Ground-space overlaps and the gap of a 4-state chain with a matrix-product ground state

On an infinite chain with the states |0⟩, |1⟩, |2⟩, |3⟩, Ω has amplitudes ⋯A(s₁)A(s₂)⋯, where
A(0) = [[2,1], [0,1]]
A(1) = [[2,−1], [−1,1]]
A(2) = [[1,1], [0,−2]]
A(3) = [[1,1], [1,1]]
In H = Σhᵢ, each h projects 2 adjacent sites on the kernel of their density matrix in Ω. Bound the bulk gap Δ.

All bounds are rounded outwards (lower ones down, upper ones up). Percentages come from the printed bounds.

The entries of A(s₁)A(s₂) give the 2-site states that occur in Ω:
(1,1): 4|00⟩ + 3|01⟩ + 2|02⟩ + 3|03⟩ + 4|10⟩ + 5|11⟩ + 2|12⟩ + |13⟩ + 2|20⟩ + |21⟩ + |22⟩ + 2|23⟩ + 2|30⟩ + |31⟩ + |32⟩ + 2|33⟩
(1,2): 3|00⟩ − |01⟩ + 3|03⟩ + |10⟩ − 3|11⟩ + 4|12⟩ + |13⟩ + 2|20⟩ − |22⟩ + 2|23⟩ + 2|30⟩ − |32⟩ + 2|33⟩
(2,1): −|01⟩ + |03⟩ − 2|10⟩ − 3|11⟩ − |12⟩ + 2|21⟩ − 2|23⟩ + 2|30⟩ + |31⟩ + |32⟩ + 2|33⟩
(2,2): |00⟩ + |01⟩ − 2|02⟩ + |03⟩ + 2|11⟩ − 3|12⟩ − 2|20⟩ − 2|21⟩ + 4|22⟩ − 2|23⟩ + 2|30⟩ − |32⟩ + 2|33⟩
They span 4 of 16 dimensions. Products of length 1 span all 2×2 matrices and 2 sites have exactly 4 zero-energy states. So on any longer stretch those differ only by their end indices, and Ω is the infinite chain's only one.

Lower bounds. Let εₘ be the least nonzero level of m consecutive terms with open ends. Terms more than 1 apart commute, so their products are ≥ 0, and ‖h‖ ≤ 1. Squaring the block and adding its translates, as Knabe did, then gives Δ ≥ (mεₘ − 1)/(m − 1), which no length below makes positive. Gosset and Mozgunov's weights j(m + 1 − j) on the terms give (25/21)(ε₄ − 1/5) at m = 4. A semidefinite program also finds a γ for which H² − γH splits into positive m-term pieces and positive distant products, so Δ ≥ γ.
m | largest matrix | εₘ ≥ | Gosset–Mozgunov | unknowns in the program | γ | seconds
2 | 64 | 0.4444 | none | 78 | 0.0283 | 0.04
3 | 256 | 0.3152 | 0.0211 | 1830 | 0.101 | 3
4 | 1024 | 0.2449 | 0.0534 | – | not run | 0.9

The transfer map E(X) = ΣA(s)XA(s)ᵀ is [[10,2,2,4], [−1,3,2,−1], [−1,2,3,−1], [2,0,0,7]] on X₁₁,X₁₂,X₂₁,X₂₂. From (x − 1)(x − 5)(x − 6)(x − 11) = 0 its top eigenvalue is λ = 11, with left eigenvector L = [[6,2], [2,5]] and right R = [[4,−1], [−1,2]]. The next in modulus is 6, so the correlation length is 1.65.

Inner products of n-site ground states are entries of Eⁿ:
E²: [[104,30,30,64], [−17,11,10,−16], [−17,10,11,−16], [34,4,4,57]]
E³: [[1108,358,358,804], [−223,19,18,−201], [−223,18,19,−201], [446,88,88,527]]
E⁴: [[11972,4006,4006,9344], [−2669,−353,−354,−2336], [−2669,−354,−353,−2336], [5338,1332,1332,5297]]
They fix δ = ‖G_XY G_YZ − G_XYZ‖, where G projects on the zero-energy states of adjacent stretches X, Y, Z. Following Fannes, Nachtergaele and Werner, cover the chain by blocks XY of m terms, s = |X| = |Z| sites apart. Each is at least εₘ(1 − G), and those projectors add up to an operator with gap at least 1 − 2δ. Averaging over the s placements gives Δ ≥ (s/m)εₘ(1 − 2δ):
2+1+2 sites: δ ≤ 0.597, no bound
2+2+2 sites: δ ≤ 0.348, Δ ≥ (2/3)·0.3152·0.304 ≥ 0.0638
3+2+3 sites: δ ≤ 0.358, Δ ≥ (3/4)·0.2449·0.284 ≥ 0.0521
Nachtergaele's martingale method instead sorts an excitation by the leftmost site Z at which it leaves the ground space. If YZ has n sites and m terms, X is infinite and δ√n < 1, then Δ ≥ εₘ(1 − δ√n)²/m:
∞+2+1 sites: δ ≤ 0.302, δ√3 ≤ 0.524, Δ ≥ 0.4444·0.476²/2 ≥ 0.0503
∞+3+1 sites: δ ≤ 0.173, δ√4 ≤ 0.346, Δ ≥ 0.3152·0.654²/3 ≥ 0.0449
∞+4+1 sites: δ ≤ 0.0982, δ√5 ≤ 0.22, Δ ≥ 0.2449·0.78²/4 ≥ 0.0372

One site has density matrix [[94,77,24,63], [77,120,12,26], [24,12,56,18], [63,26,18,60]]/330. A single mode Σₓe^(ikx)(Oₓ − ⟨O⟩)Ω is orthogonal to Ω, so Δ is at most its energy f/S, where f and S are the Fourier sums over all x of ⟨O₀†HOₓ⟩ and of the connected Cₓ = ⟨O₀†Oₓ⟩. Cₓ and S come from unrounded values. The 9 best distinct bounds from the |s⟩⟨t|, with k the best multiple of π/2 or π/3 for each O:
O | ⟨O⟩ | C₀, C₁, C₂ | f | k | S | Δ ≤
|0⟩⟨2| | 4/55 | 0.164, 232/9075, 122/9075 | 0.24628 + 0.0012310 cos k | 0 | 0.27204 | 0.910
|0⟩⟨3| | 21/110 | 0.145, 0.0319, 0.0167 | 0.2119 + 0.008698 cos k | 0 | 0.2793 | 0.790
|1⟩⟨0| | 7/30 | 0.230, 0.0133, 0.00769 | 0.302 − 0.0196 cos k | 0 | 0.282 | 1.01
|1⟩⟨1| | 4/11 | 28/121, 54/605, 57/1331 | 0.2195 + 0.02110 cos k | 0 | 349/605 | 0.418
|1⟩⟨2| | 2/55 | 0.168, 41/3025, 158/9075 | 0.183 − 0.0436 cos k | 0 | 0.276 | 0.506
|2⟩⟨1| | 2/55 | 0.362, 41/3025, 158/9075 | 0.4661 − 0.09355 cos k | 0 | 0.4704 | 0.792
|2⟩⟨2| | 28/165 | 0.141, 0.0153, 0.00747 | 0.1968 − 0.03907 cos k | 0 | 0.2011 | 0.785
|3⟩⟨0| | 21/110 | 0.248, 0.0319, 0.0167 | 0.3468 − 0.009435 cos k | 0 | 0.3823 | 0.883
|3⟩⟨3| | 2/11 | 18/121, 4/121, 2/121 | 0.1944 − 0.002435 cos k | 0 | 512/1815 | 0.681
Optimizing a plane wave of one tensor that replaces the A's on 1, 2, 3, 4 sites (12, 48, 192, 768 parameters, 2 s) gives Δ ≤ 0.131, 0.129, 0.129, 0.129 at k = 0.

So 0.101 ≤ Δ ≤ 0.129, a width of 22% of the upper bound. Overlapping blocks reach 49% of the upper bound, and the martingale method 39%.